Ground-state phase diagram of the 3-state Potts model on the lattice of corner-sharing octahedra

The infinite lattice of corner-sharing octahedra consists of the integer points (x, y, z) with exactly one odd coordinate, with metric R² = x² + y² + z². Each site has one of 3 colours s, and H = Σ J δ(sᵢ, sⱼ), counting each pair once, with couplings labelled by symmetry class.

class | R² | example | pairs per site
1 | 2 | (1,0,0) to (0,1,0) | 4
2 | 4 | (0,1,0) to (2,1,0), ends share 2 class-1 neighbours | 2
2′ | 4 | (−1,0,0) to (1,0,0), ends share 4 class-1 neighbours | 1

Bound the ground-state energy per site, E₀, for all real J₁, J₂ and J₂′.

With spatial averages P = ⟨δ(sᵢ, sⱼ)⟩, the energy per site is E = 4J₁P₁ + 2J₂P₂ + J₂′P₂′. An inequality that holds in every state of a small cluster can be averaged over all the cluster's symmetry images. That makes it a linear constraint on these moments in any configuration, periodic or not. Below, a, b, c, … are the values on a cluster's sites, in order, and brackets give the classes of their pairs.

On the right triangle a (−1,0,0), b (1,0,0), c (0,1,0) [ac, bc in class 1; ab in 2′], weights 1, 1, −1 give ⟨Σ N²⟩ = 3 − 4P₁ + 2P₂′ ≥ 1, or L₁ = 1 − 2P₁ + P₂′ ≥ 0. Here N is the total weight of the sites of one colour, and 3 integers with a given sum have the least Σ N² when as equal as possible.
On the right triangle a (1,0,0), b (0,1,0), c (2,1,0) [ab, ac in 1; bc in 2], weights −1, 1, 1 give ⟨Σ N²⟩ = 3 − 4P₁ + 2P₂ ≥ 1, or L₂ = 1 − 2P₁ + P₂ ≥ 0.
On the square a (1,0,0), b (0,1,0), c (2,1,0), d (1,2,0) [ab, ac, bd, cd in 1; ad, bc in 2], unit weights give ⟨Σ N²⟩ = 4 + 8P₁ + 4P₂ ≥ 4+1+1, or L₃ = −1 + 4P₁ + 2P₂ ≥ 0.
On a (0,−1,0), b (−1,0,0), c (1,0,0), d (0,1,0), e (0,0,1) [ab, ac, ae, bd, be, cd, ce, de in 1; ad, bc in 2′], unit weights give ⟨Σ N²⟩ = 5 + 16P₁ + 4P₂′ ≥ 4+4+1, or L₄ = −1 + 4P₁ + P₂′ ≥ 0.
On a (1,0,0), b (0,1,0), c (2,1,0), d (1,2,0), e (0,0,1), f (2,0,1), g (0,2,1), k (2,2,1), l (1,0,2), m (0,1,2), o (2,1,2), p (1,2,2), with [ab] for δ(a, b), add these lines, whose means follow the arrows:
  2([ab] + [ac] + [ae] + [af] + [bd] + [be] + [bg] + [cd] + [cf] + [ck] + [dg] + [dk] + [el] + [em] + [fl] + [fo] + [gm] + [gp] + [ko] + [kp] + [lm] + [lo] + [mp] + [op]) → 48P₁
  [ad] + [al] + [bc] + [bm] + [co] + [dp] + [ef] + [eg] + [fk] + [gk] + [lp] + [mo] → 12P₂
Over 3¹² states the least sum is 8, so L₅ = −2 + 12P₁ + 3P₂ ≥ 0.

These, with the obvious P₂ ≥ 0, 1 − P₂ ≥ 0, P₂′ ≥ 0 and 1 − P₂′ ≥ 0, enclose a polytope with 11 vertices. As E is linear, its least value at a vertex bounds E₀ from below.

vertex | k with Lₖ = 0 | P₁ | P₂ | P₂′ | E
I | 1, 2 | 1 | 1 | 1 | 4J₁ + 2J₂ + J₂′
II | 4 | 0 | 1 | 1 | 2J₂ + J₂′
III | 1, 2 | 1/2 | 0 | 0 | 2J₁
IV | 3, 4 | 1/4 | 0 | 0 | J₁
V | 4, 5 | 0 | 2/3 | 1 | (4J₂ + 3J₂′)/3
VI | 2 | 1/2 | 0 | 1 | 2J₁ + J₂′
VII | 3 | 1/4 | 0 | 1 | J₁ + J₂′
VIII | 1 | 1/2 | 1 | 0 | 2J₁ + 2J₂
IX | 4 | 1/4 | 1 | 0 | J₁ + 2J₂
X | 3, 5 | 1/12 | 1/3 | 1 | (J₁ + 2J₂ + 3J₂′)/3
XI | 3, 4, 5 | 1/12 | 1/3 | 2/3 | (J₁ + 2J₂ + 2J₂′)/3

Periodic structures realize these:
I: colour 1 everywhere.
II: colour 1 at (0,1,0); colour 2 at (1,0,0); otherwise colour 3, with periods (2,0,0), (0,2,0), (0,0,2) (3-site cell).
III: colour 1 where x − y + z ≡ 1 mod 4; otherwise colour 2 (6-site cell).
IV: colour 1 at (0,1,0), (0,0,1); colour 2 at (1,0,0), (0,0,3); otherwise colour 3, with periods (2,2,0), (2,0,2), (0,2,2) (6-site cell).
V: colour 1 where 2x + z ≡ 0 mod 4; colour 2 for 2; otherwise colour 3 (6-site cell).
VI: colour 1 at (0,1,0), (1,2,0), (0,3,0), (0,0,1), (1,0,2), (0,0,3); otherwise colour 2, with periods (2,2,2), (2,−2,2), (−2,2,2) (12-site cell).
VII: colour 1 at (1,0,0), (3,0,0), (0,0,1), (0,0,3); colour 2 at (0,1,0), (1,2,0), (0,3,0), (1,0,2); otherwise colour 3, with periods (2,2,2), (2,−2,2), (−2,2,2) (12-site cell).
VIII: colour 1 at (1,0,0), (0,1,0), (2,1,0), (1,2,0), (0,0,1), (2,0,1), (0,2,1), (2,2,1), (1,0,2), (0,1,2), (2,1,2), (1,2,2); otherwise colour 2, with periods (4,0,0), (0,4,0), (0,0,4) (24-site cell).
IX: colour 1 at (1,0,0), (1,2,0), (0,0,1), (2,0,1), (0,2,1), (2,2,1), (1,0,2), (1,2,2); colour 2 at (3,0,0), (0,1,0), (2,1,0), (3,2,0), (3,0,2), (0,1,2), (2,1,2), (3,2,2); otherwise colour 3, with periods (4,0,0), (0,4,0), (0,0,4) (24-site cell).
X: colour 1 at (2,1,0), (1,2,0), (3,2,0), (2,3,0), (0,0,1), (2,1,2), (2,3,2), (0,0,3); colour 2 at (1,0,0), (3,0,0), (0,2,1), (2,2,1), (1,0,2), (3,0,2), (0,2,3), (2,2,3); otherwise colour 3, with periods (4,0,0), (0,4,0), (0,0,4) (24-site cell).
XI: colour 1 at (1,0,−2), (0,1,0), (0,0,1), (2,0,1), (1,2,2), (0,0,3), (2,0,3), (0,1,4); colour 2 at (0,1,−2), (1,0,0), (3,0,0), (1,2,0), (0,1,2), (2,1,2), (0,3,2), (1,0,4); otherwise colour 3, with periods (4,0,0), (0,4,0), (2,2,4) (24-site cell).

As all 11 are realized, the bound is always exact. A realized vertex is a ground state wherever no adjacent vertex (in brackets) is lower, for example:
V: J₂ ≥ 0 (II), J₁ ≥ 2J₂ (X), J₁ ≥ 2J₂ + J₂′ (XI).
VI: J₁ + J₂ ≥ 0 (I), J₂′ ≤ 0 (III), J₁ ≤ 0 (VII).
VII: J₂′ ≤ 0 (IV), J₁ ≥ 0 (VI), J₂ ≥ J₁ (X).
VIII: 2J₁ + J₂′ ≥ 0 (I), J₂ ≤ 0 (III), J₁ ≤ 0 (IX).
IX: J₂′ ≥ J₁ (II), J₂ ≤ 0 (IV), J₁ ≥ 0 (VIII).
X: 2J₂ ≥ J₁ (V), J₁ ≥ J₂ (VII), J₂′ ≤ 0 (XI).
XI: J₁ ≥ J₂ + J₂′ (IV), 2J₂ + J₂′ ≥ J₁ (V), J₂′ ≥ 0 (X).

The last table starts from the box in which each moment has its own range, and admits the Lₖ by cluster size. It counts the region's vertices and those that a structure realizes. The searches whose results were kept took 0.8 s.

inequalities | vertices | realized | relative volume
none | 8 | 2 | 1.92
up to 3 sites | 8 | 5 | 1.28
up to 4 sites | 10 | 7 | 1.16
up to 5 sites | 9 | 8 | 1.001
up to 12 sites | 11 | 11 | 1.000